Zero-point energy of ⁶⁴Zn¹²⁷I from local energies

The ²Σ⁺ state of ⁶⁴Zn¹²⁷I, not rotating and with electron spin ignored, is modelled in cm⁻¹ on the whole line by

H = −0.7772 d²/dx² + V, V = 15650y² + 400y³ + 300y⁴, y = 1 − e⁻ˣ < 1.

Here x = 1.4(r − 2.519) for a bond length r in Å, and the reduced mass 42.513 u gives the kinetic coefficient K = 0.7772. V was fitted to CCSD(T)/def2-TZVPP energies from 2.33 to 2.89 Å (rms error 2 cm⁻¹ about its unrounded minimum) and made to keep a single well outside that range; the rounded numbers define H.

Enclose the lowest eigenvalue E₀, and test the spectroscopic formulas for ⁶⁴Zn¹²⁷I against it. All claims are about this model, not about experiment.

Bounds, including any figure marked "at least", are rounded outwards (lower ones down, upper ones up). Slacks and percentages come from the printed numbers.

Expanding, V = 15650(x² − 0.9744x³ + 0.5642x⁴ + …). Perturbation theory then gives levels Y₀₀ + ωₑ(v + ½) − ωₑxₑ(v + ½)², with ωₑ = 2√(0.7772·15650) = 220.5736158, ωₑxₑ = 0.7260076 and Dunham's constant Y₀₀ = 0.0029928.

A Morse curve D(y − η)² has levels (2v + 1)√(KD)(1 − η) − K(v + ½)². With D = 15519.9 and η = −7×10⁻⁵, V minus that curve is about −7.605×10⁻⁵ − 2.173y + 130.1y² + 400y³ + 300y⁴, which is at least −0.009 (lowest at y = 0.008). So

E₀ ≥ √(0.7772·15519.9)·1.00007 − 0.7772/4 − 0.009 ≥ 109.63.

For A = d/dx + W(y), H = K A†A + U with U = V − KW² + K(1 − y)dW/dy, so E₀ ≥ min U. A linear W repeats the Morse comparison. A term wy² in W would cancel the 400y³ at w ≈ 1.81, and keeps U bounded below for |w| < √(300/0.7772) = 19.6. Take

W = −0.48722 + 141.906y + 1.814y²,
U ≈ 110.10485 + 0.000686y − 2.165y² − 0.1297y³ + 297.4y⁴.

U has minima 110.10089 at y = −0.060 and 110.10092 at y = 0.060, so E₀ ≥ 110.1008. That removes 98% of the Morse bound's slack. It is still 0.0075 under the best upper bound below, 110.1082747. In an uncertified grid solution the discarded K⟨A†A⟩ accounts for under 10⁻⁵ cm⁻¹, and the rest is the mean of U above the bound.

From above, take φ = exp(−141.52x − 142e⁻ˣ). Integrating by parts, 284⟨yⁿ⁺¹⟩ = (0.96 − n)⟨yⁿ⟩ + n⟨yⁿ⁻¹⟩, so ⟨y⟩ = 0.003380, ⟨y²⟩ = 0.00352065066, ⟨y³⟩ = 1.0912×10⁻⁵ and ⟨y⁴⟩ = 3.71116×10⁻⁵. The kinetic energy is 0.7772·141.52/2, and

E₀ ≤ ⟨H⟩ ≈ 54.9946720 + 55.0981829 + 0.0043649 + 0.0111335, at most 110.108354.

The local energy Hφ/φ ≈ 110.183 − 4.414y − 21.46y² + 400y³ + 300y⁴ has variance σ² = 0.050004. Also V ≥ 15500y², which puts E₁ above 327.5. Temple's inequality, E₀ ≥ ⟨H⟩ − σ²/(E₁ − ⟨H⟩), then lowers ⟨H⟩ by 0.050004/(327.5 − 110.108354) ≈ 0.0002300, to E₀ ≥ 110.108123.

Now multiply φ by a polynomial F(y). Any positive ψ gives Barta's bound E₀ ≥ min Hψ/ψ, which is the factorization with W = −ψ′/ψ; a linear program chooses F for it. Temple's bound uses the F of lowest energy (Ritz's). Each slack is the distance below 110.1082747, relative to the anharmonic shift |E₀ − ωₑ/2| = 0.179.

degree ≤ | Barta | slack | Temple | slack | Ritz (upper) | time
0 | −7.48 | 65700% | 110.108123 | 0.085% | 110.108354 | 300 ms
2 | 109.80 | 172% | 110.10816 | 0.064% | 110.108331 | 400 ms
4 | 110.091 | 9.7% | 110.1082745 | 0.00011% | 110.1082747 | 500 ms
6 | 110.10783 | 0.25% | 110.1082746 | 5.6×10⁻⁵% | 110.1082747 | 700 ms
8 | 110.1082677 | 0.0039% | 110.1082746 | 5.6×10⁻⁵% | 110.1082747 | 2.6 s

Barta's certificate for degree ≤ 6 is F = 1 + 0.0072945y + 0.048704y² − 0.56892y³ − 0.771y⁴ − 0.566y⁵ + 0.85y⁶. Its local energy dips to 110.107840 at y = −0.115, 110.107838 at y = −0.010 and 110.107841 at y = 0.090, while φ has an rms width of 0.059 in y. Sturm's theorem shows that neither F nor (H − 110.10783)(Fφ)/φ has a root with y ≤ 1.

Barta's bound passes Temple's for φ alone at degree 8. For ⁶⁴Zn¹²⁷I the best enclosure is 110.1082746 ≤ E₀ ≤ 110.1082747 cm⁻¹. Hence ωₑ/2 = 110.287 is too high by at least 0.17, ωₑ/2 − ωₑxₑ/4 = 110.10531 is too low by at least 0.0029 and ωₑ/2 − ωₑxₑ/4 + Y₀₀ = 110.1082988 is too high by at least 2.4×10⁻⁵.

Gaps and ratios use the printed bounds unless stated. Intermediate decimals and uncertified values are each rounded from full precision. The final lower bound is the table's at degree 6, and the worked certificates are lower rungs.